Temple's bound for H₈⁷⁺ as a piece of the simple cubic lattice

Nuclei 1–8, each of charge 1, are fixed at (0,1,0), (0,1,1), (1,0,0), (1,1,0), (1,1,1), (1,2,1), (2,1,0) and (2,1,1), in units of 4. An electron in ℝ³, at distances r₁, …, r₈ from them, has H = −½Δ − 1/r₁ − … − 1/r₈ in atomic units. We enclose its ground energy E from a trial function's mean ⟨H⟩ and variance σ².

Bounds are rounded outwards (lower ones down, upper ones up), and gaps come from the printed numbers. Each basis's ⟨H⟩ and Eckart's numerator are rounded up, and ρ and Eckart's denominator down.

The point group C₂h makes the sites within {1,2,7,8}, {3,6} and {4,5} equivalent. The distances, which the sums use unrounded, are
site | to 1 | to 2 | to 3 | to 4 | to 5 | to 6 | to 7 | to 8 | others' charge/distance, summed | ⟨H⟩ in its 1s orbital
1 | 0 | 4 | 5.66 | 4 | 5.66 | 6.93 | 8 | 8.94 | 1.23 | −1.73
3 | 5.66 | 6.93 | 0 | 4 | 5.66 | 8.94 | 5.66 | 6.93 | 1.18 | −1.68
4 | 4 | 5.66 | 4 | 0 | 4 | 5.66 | 4 | 5.66 | 1.53 | −2.03

The ground state has no node, so the group leaves it unchanged, and all trial functions below are invariant too. If ρ is at most the next level of that symmetry, then ⟨(H−E)(H−ρ)⟩ ≥ 0, so E ≥ ⟨H⟩ − σ²/(ρ − ⟨H⟩) once ⟨H⟩ < ρ. Birman–Schwinger with N Sturmian shells on each of the 8 sites and a bounded tail certifies these floors under the first three such levels:
N | lowest | second | third | time
2 | −5.56 | −5.56 | −5.56 | 40 ms
4 | −2.90 | −2.89 | −2.89 | 50 ms
6 | −2.25 | −2.11 | −2.06 | 0.1 s
8 | −2.15 | −1.89 | −1.81 | 0.5 s
12 | −2.118 | −1.803 | −1.720 | 10 s
So take ρ = −1.81.

As a first trial function u, add up
e^(−0.4rᵢ²) + e^(−2.5rᵢ²) for i = 1,2,7,8;
e^(−0.4rᵢ²) + e^(−2.5rᵢ²) for i = 3,6;
2e^(−0.08rᵢ²) + 10e^(−0.4rᵢ²) + 8e^(−2.5rᵢ²) for i = 4,5.
With T = −½Δ and V = T − H, normalized u has ⟨T⟩ = 0.366, ⟨V⟩ = 2.432, ‖Tu‖² = 0.616, 2⟨Tu,Vu⟩ = 2.799 and ⟨V²⟩ = 6.675. So ⟨H⟩ is in [−2.066, −2.065] and σ² = ‖Hu‖² − ⟨H⟩² ≈ 0.616 − 2.799 + 6.675 − 4.268, from unrounded integrals, is at most 0.224, which gives E ≥ −2.066 − 0.224/0.255 ≥ −2.95.

Now give each site Gaussians with exponents 0.02×2.5ʲ, j = 0–31 for s, 1–10 for p, 1–6 for d and 2–4 for f, and keep their combinations of that symmetry; the interval integrals take 21 s. Temple uses the Ritz vector, and Lehmann's bound is Temple's maximized over the basis, which grows in j or in angular momentum, whichever gives the smaller σ². The split is the percentage of σ² within 0.12 of a site, from 0.12 to 1.2, and beyond 1.2 (uncertified).
basis | size | ⟨H⟩ | σ² ≤ | split | Temple | Lehmann | its gap/(−E)
s, j≤3 | 12 | −2.032 | 0.240 | 33/51/16 | −3.12 | −2.92 | 42%
s, j≤6 | 21 | −2.081 | 0.192 | 77/14/9 | −2.79 | −2.61 | 25%
s, j≤10 | 33 | −2.082 | 0.0554 | 62/7/31 | −2.29 | −2.28 | 9.4%
s, j≤15 | 48 | −2.0825 | 0.0246 | 16/13/71 | −2.173 | −2.166 | 4.0%
sp, j≤15 | 118 | −2.1091 | 0.00437 | 76/3/21 | −2.124 | −2.123 | 0.66%
sp, j≤20 | 133 | −2.10914 | 0.00140 | 25/10/65 | −2.1139 | −2.1133 | 0.20%
spd, j≤20 | 199 | −2.10968 | 0.000498 | 70/4/26 | −2.1114 | −2.1112 | 0.072%
spd, j≤25 | 214 | −2.109681 | 0.000193 | 22/12/66 | −2.11033 | −2.11021 | 0.025%
spdf, j≤25 | 259 | −2.109725 | 6.14×10⁻⁵ | 60/9/31 | −2.10993 | −2.10991 | 0.0088%
spdf, j≤31 | 277 | −2.1097258 | 2.99×10⁻⁵ | 17/19/64 | −2.109826 | −2.109798 | 0.0034%
In the last row Temple's bound is 2.99×10⁻⁵/0.300 ≈ 0.00010 under ⟨H⟩, and beats the Sturmian floor −2.118.

Raising the top exponent from 4.9 to 191 divides σ² by 3.5 and lifts Temple's bound by 0.50, while the unrounded ⟨H⟩ moves by 0.001. A missing cusp costs variance in proportion to (charge × ψ)² at the site. The best ψ has |ψ| = 0.043 at {1,2,7,8}, |ψ| = 0.034 at {3,6} and |ψ| = 0.35 at {4,5}, which, counting every site, predicts shares of 3%, 1% and 96%; within 0.12 of the sites, the row s, j≤6 has 3%, 1% and 96%.

Leaving out some of the 277 functions moves the two unrounded bounds as follows:
left out | ⟨H⟩ rises by | Lehmann falls by
j>10 | 6.3×10⁻⁶ | 0.085
exponents up to 0.05 | 1.5×10⁻⁶ | 1.4×10⁻⁵
p | 0.0036 | 0.017
d | 0.00027 | 0.0014
f | 4.4×10⁻⁵ | 0.00030
those on {1,2,7,8} | 0.0022 | 0.0018
those on {3,6} | 0.00066 | 0.0013
those on {4,5} | 0.082 | 0.14

The second level's floor from N = 4, −2.89, is under E itself and can't serve as ρ. With ρ = −1.89 from N = 8, Temple's last gap would be 0.00014 in place of 0.00010. Ignoring symmetry, ρ couldn't exceed the first excited level, about −1.983 (uncertified), which would widen the gap at least 2.3-fold. Lehmann's method with two levels under ρ = −1.72 gives E ≥ −2.109782. Its floor for the second level of this symmetry, with the second Ritz value, puts that level in [−1.78198, −1.78162], which is [0.32774, 0.32817] above E. By Eckart's inequality, at most (⟨H⟩ − E)/(ρ − E) ≤ 5.7×10⁻⁵/0.299 ≤ 0.00020 of the last Ritz vector's squared norm lies outside the true state. Altogether −2.109782 ≤ E ≤ −2.1097258.